Two-electron density-matrix bounds for AuS, (11e, 7o)

The bond length is set to 2.21 Å. H is the Coulomb Hamiltonian of 11 electrons in the 7 natural orbitals of a ²B₂ CASSCF/def2-TZVP (core potential on Au) solution, with 12 inner orbitals (6 a₁, 1 a₂, 3 b₁, 2 b₂) kept full. This finite model is defined by its integrals in double precision, and its lower bounds say nothing about the continuum.

Orbitals (C2v labels; main atomic weights):
1 (b₁): π*; Au 5d 68%, S 3p 31%
2 (a₁): mainly s (σ); S 3s 85%, Au 5d 14%
3 (a₁): σ*; Au 5d 72%, Au 6s 14%
4 (b₂): Au 5dπ
5 (a₁): σ; S 3p 73%, Au 6s 19%
6 (b₂): S 3pπ
7 (a₁): σ*; Au 6s 58%, S 3p 24%

The determinant Φ with occupations |2222210⟩ and unpaired spins up lies at −532.3169 hartree. E is H's lowest doublet eigenvalue, in millihartree (mEh) from there, and −E will be called the correlation energy. How closely does each positivity condition bound E, and what does it forbid?

Energy bounds are rounded outwards (lower ones down, upper ones up). The gaps and percentages that follow come from the printed numbers, and are rounded up where marked ≤ and down where marked ≥.

⟨H⟩ is linear in the one- and two-electron density matrices (the moments), so its minimum under conditions that every state obeys is a lower bound, here certified in interval arithmetic. The minimizing moments are called the optimum. With annihilators a, occupations n = a†a and their total N, ⟨B†B⟩ ≥ 0 for any linear combination B of monomials aa (D), a†a† (Q) or a†a (G). For aaa (T1) or a†aa (T2), the three-electron terms cancel in ⟨B†B + BB†⟩ ≥ 0. With S_z = S = 1/2, the sum rules are ⟨X(N↑ − 6)⟩ = ⟨X(N↓ − 5)⟩ = ⟨XS₊⟩ = 0 for X = 1 or a†a. They fix 15 ↑↑, 30 ↑↓ and 10 ↓↓ electron pairs, and 0, 2 and 1 hole pairs. The 595 distinct moments fill blocks of these sizes.
operators | A₁ | A₂ | B₁ | B₂
D, Q, ΔS_z = 0 | 21 | 4 | 8 | 16
D, Q, ΔS_z = ±1 | 7 | 2 | 4 | 8
G, ΔS_z = 0 | 42 | 8 | 16 | 32
G, ΔS_z = ±1 | 21 | 4 | 8 | 16
T1, ΔS_z = ±1/2 | 48 | 24 | 27 | 48
T1, ΔS_z = ±3/2 | 8 | 8 | 7 | 12
T2, ΔS_z = ±1/2 | 172 | 72 | 88 | 158
T2, ΔS_z = ±3/2 | 48 | 24 | 27 | 48

H couples Φ by V = 93 mEh to a function with occupations |2222012⟩ that lies Δ = 731 above it, so those two alone reach about Δ/2 − √(V² + Δ²/4) = −12. Full CI (36 ²B₂ functions) gives a state Ψ with the leading weights |2222210⟩ 0.975, |2222012⟩ 0.013, |2221121⟩ 0.0059, |2222111⟩ 0.0021, |2202212⟩ 0.0013, |2212211⟩ 0.00056 and occupations 1.999, 1.999, 1.996, 1.993, 1.966, 1.006, 0.041. Ψ proves E ≤ −19.1001 and is numerically exact, so a lower bound's gap to that is its own slack. Among cheaper upper bounds, CISD (26 functions) gives −18.89, with excitations counted by orbital occupations.

In the ladder, Pauli caps each spin orbital at one electron. An eigenvalue is the least value of a condition's mean square over B with coefficients of norm 1, and the last column has those below −10⁻⁵ of the next two conditions, at each optimum.
conditions | E ≥ | gap | gap over −E | seconds | eigenvalues
D | −8886 | 8866.8999 | 46423% | 0.2 | Q −4.5, G −25
D+Pauli | −5788 | 5768.8999 | 30204% | 0.2 | Q −1.0, G −8.5
DQ | −45.2 | 26.0999 | 137% | 0.2 | G −0.15, T1 −0.15
DG | −28.00 | 8.8999 | 47% | 0.3 | Q −0.039, T1 −0.024
DQG | −19.507 | 0.4069 | 2.1% | 0.4 | T1 −0.0023, T2 −0.0029
DQG+T1 | −19.304 | 0.2039 | 1.1% | 0.6 | T2 −0.00071
DQG+T2 | −19.1002 | 0.0001 | ≤ 0.00053% | 2.9 | –
DQG+T1+T2 | −19.1002 | 0.0001 | ≤ 0.00053% | 3.2 | –

D alone lets orbital 2 [mainly s (σ)] hold 5.18 electrons, and Pauli closes 35% of the D gap.

The D+Pauli optimum violates Q, for example on orbitals 2 [mainly s (σ)] and 6 [S 3pπ]. For B = a†₂↑a†₆↑, B†B = (1−n₂↑)(1−n₆↑) = 1 − n₂↑ − n₆↑ + n₂↑n₆↑ has the rounded mean 0.000 in Ψ, but −0.970 in that optimum. In all, Q closes 99.5% of the D+Pauli gap. Imposing this inequality alone gives E ≥ −5762, or 0.5% of the gain from Q. All of Q on these 2 orbitals gives E ≥ −5627, or 2.8% of that gain.

The DQ optimum violates G, for example on orbitals 4 [Au 5dπ], 5 [σ], 6 [S 3pπ] and 7 [σ*]. Take B₁ = a†₇↑a₅↑, B₂ = a†₆↓a₄↓ and B₃ = a†₅↓a₇↓.
rounded mean of | Ψ | DQ
B₁†B₁ = n₅↑(1−n₇↑) = n₅↑ − n₅↑n₇↑ | 0.978 | 0.933
B₂†B₂ = n₄↓(1−n₆↓) = n₄↓ − n₄↓n₆↓ | 0.992 | 0.901
B₃†B₃ = (1−n₅↓)n₇↓ = n₇↓ − n₅↓n₇↓ | 0.016 | 0.062
B₁†B₂ = a†₅↑a₇↑a†₆↓a₄↓ = −a†₅↑a†₆↓a₇↑a₄↓ | 0.006 | 0.001
B₁†B₃ = a†₅↑a₇↑a†₅↓a₇↓ = a†₅↑a†₅↓a₇↓a₇↑ | −0.113 | −0.232
B₂†B₃ = a†₄↓a₆↓a†₅↓a₇↓ = a†₄↓a†₅↓a₇↓a₆↓ | −0.050 | −0.235
For B = B₁ + B₂ + 3B₃, the last column gives ⟨B†B⟩ = 0.933 + 0.901 + 9×0.062 + 2×0.001 − 6×0.232 − 6×0.235 = −0.408, against 1.148 in Ψ. In all, G closes 98% of the DQ gap. Imposing this 3×3 block alone gives E ≥ −37.26, or 31% of the gain from G. All of G on these 4 orbitals gives E ≥ −21.19, or 93% of that gain.

The DG optimum violates Q, for example on orbitals 5 [σ] and 7 [σ*]. For B = a†₅↑a†₇↑, B†B = (1−n₅↑)(1−n₇↑) = 1 − n₅↑ − n₇↑ + n₅↑n₇↑ has the rounded mean 0.000 in Ψ, but −0.009 in that optimum. In all, Q closes 95% of the DG gap. Imposing this inequality alone gives E ≥ −27.27, or 8.6% of the gain from Q. All of Q on these 2 orbitals gives E ≥ −27.11, or 10% of that gain.

The DQG optimum violates T1, for example on orbitals 5 [σ], 6 [S 3pπ] and 7 [σ*]. Take B₁ = a₇↓a₇↑a₆↓, B₂ = a₆↓a₅↓a₅↑ and B₃ = a₇↓a₆↓a₅↑ (braces are anticommutators).
rounded mean of | Ψ | DQG
{B₁†, B₁} = n₆↓n₇↑n₇↓ + (1−n₆↓)(1−n₇↑)(1−n₇↓) = 1 − n₆↓ − n₇↑ − n₇↓ + n₆↓n₇↑ + n₆↓n₇↓ + n₇↑n₇↓ | 0.97540 | 0.97529
{B₂†, B₂} = n₅↑n₅↓n₆↓ + (1−n₅↑)(1−n₅↓)(1−n₆↓) | 0.01391 | 0.01388
{B₃†, B₃} = n₅↑n₆↓n₇↓ + (1−n₅↑)(1−n₆↓)(1−n₇↓) | 0.00314 | 0.00458
{B₁†, B₂} = [n₆↓ + (1−n₆↓)]a†₇↑a†₇↓a₅↓a₅↑ = a†₇↑a†₇↓a₅↓a₅↑ | −0.11313 | −0.11410
{B₁†, B₃} = −[n₆↓n₇↓ − (1−n₆↓)(1−n₇↓)]a†₇↑a₅↑ = (1 − n₆↓ − n₇↓)a†₇↑a₅↑ | −0.01938 | −0.01771
{B₂†, B₃} = −[n₅↑n₆↓ − (1−n₅↑)(1−n₆↓)]a†₅↓a₇↓ = (1 − n₅↑ − n₆↓)a†₅↓a₇↓ | 0.00208 | 0.00004
For B = B₁ + 8B₂ + 4B₃, the last column gives ⟨B†B + BB†⟩ = 0.97529 + 64×0.01388 + 16×0.00458 − 16×0.11410 − 8×0.01771 + 64×0.00004 = −0.02783, against 0.08388 in Ψ. In all, T1 closes 50% of the DQG gap. Imposing this 3×3 block alone gives E ≥ −19.504, or 1.5% of the gain from T1. All of T1 on these 3 orbitals gives E ≥ −19.504, or 1.5% of that gain.

The DQG optimum violates T2, for example on orbitals 4 [Au 5dπ], 5 [σ] and 7 [σ*]. Take B₁ = a†₇↑a₅↓a₄↓ and B₂ = a†₅↑a₇↓a₄↓.
rounded mean of | Ψ | DQG
{B₁†, B₁} = n₄↓n₅↓(1−n₇↑) + (1−n₄↓)(1−n₅↓)n₇↑ = n₇↑ + n₄↓n₅↓ − n₄↓n₇↑ − n₅↓n₇↑ | 0.9755 | 0.9746
{B₂†, B₂} = n₄↓(1−n₅↑)n₇↓ + (1−n₄↓)n₅↑(1−n₇↓) | 0.0132 | 0.0126
{B₁†, B₂} = −[n₄↓ + (1−n₄↓)]a†₅↑a†₅↓a₇↓a₇↑ = −a†₅↑a†₅↓a₇↓a₇↑ | 0.1131 | 0.1141
In the last column the cross term's size exceeds the Cauchy–Schwarz limit √(0.9746×0.0126) = 0.1108. For B = B₁ − 8B₂, ⟨B†B + BB†⟩ = 0.9746 + 64×0.0126 − 16×0.1141 = −0.0446, against 0.0107 in Ψ. In all, T2 closes 99.98% of the DQG gap. Imposing this 2×2 block alone gives E ≥ −19.476, or 7.6% of the gain from T2. All of T2 on these 3 orbitals gives E ≥ −19.424, or 20% of that gain.

The DQG+T1 optimum violates T2, for example on orbitals 4 [Au 5dπ] and 6 [S 3pπ]. For B = a†₄↑a₆↓a₄↓, {B†, B} = (1−n₄↑)n₄↓n₆↓ + n₄↑(1−n₄↓)(1−n₆↓) = n₄↑ − n₄↑n₄↓ − n₄↑n₆↓ + n₄↓n₆↓ has the mean 0.00004 in Ψ, but −0.00017 in that optimum. In all, T2 closes 99.95% of the DQG+T1 gap. Imposing this inequality alone gives E ≥ −19.2960, or 3.9% of the gain from T2. All of T2 on these 2 orbitals gives E ≥ −19.2926, or 5.6% of that gain.

The optima's moments, here and above, are uncertified. In this selection, n with no arrow counts both spins.
rounded mean of | Ψ | DQG+T1+T2 | DQG+T1 | DQG | DQ
n₁ | 1.999 | 1.999 | 1.999 | 1.999 | 1.999
n₂ | 1.999 | 1.999 | 1.998 | 1.998 | 1.996
n₃ | 1.996 | 1.996 | 1.996 | 1.996 | 1.995
n₄ | 1.993 | 1.993 | 1.993 | 1.991 | 1.906
n₅ | 1.966 | 1.966 | 1.965 | 1.964 | 1.875
n₆ | 1.006 | 1.006 | 1.007 | 1.009 | 1.097
n₇ | 0.041 | 0.041 | 0.042 | 0.043 | 0.132
a†₇↑a†₇↓a₅↓a₅↑ | −0.113 | −0.113 | −0.114 | −0.114 | −0.232
a†₇↑a†₇↓a₃↓a₃↑ | −0.036 | −0.036 | −0.037 | −0.036 | −0.038
a†₇↑a†₇↓a₁↓a₁↑ | −0.022 | −0.022 | −0.022 | −0.022 | −0.020

So −19.1002 ≤ E ≤ −19.1001. CISD provably holds at least 18.89/19.507 ≥ 96.8% of the correlation energy by DQG, and 18.89/19.1002 ≥ 98.8% by DQG+T1+T2.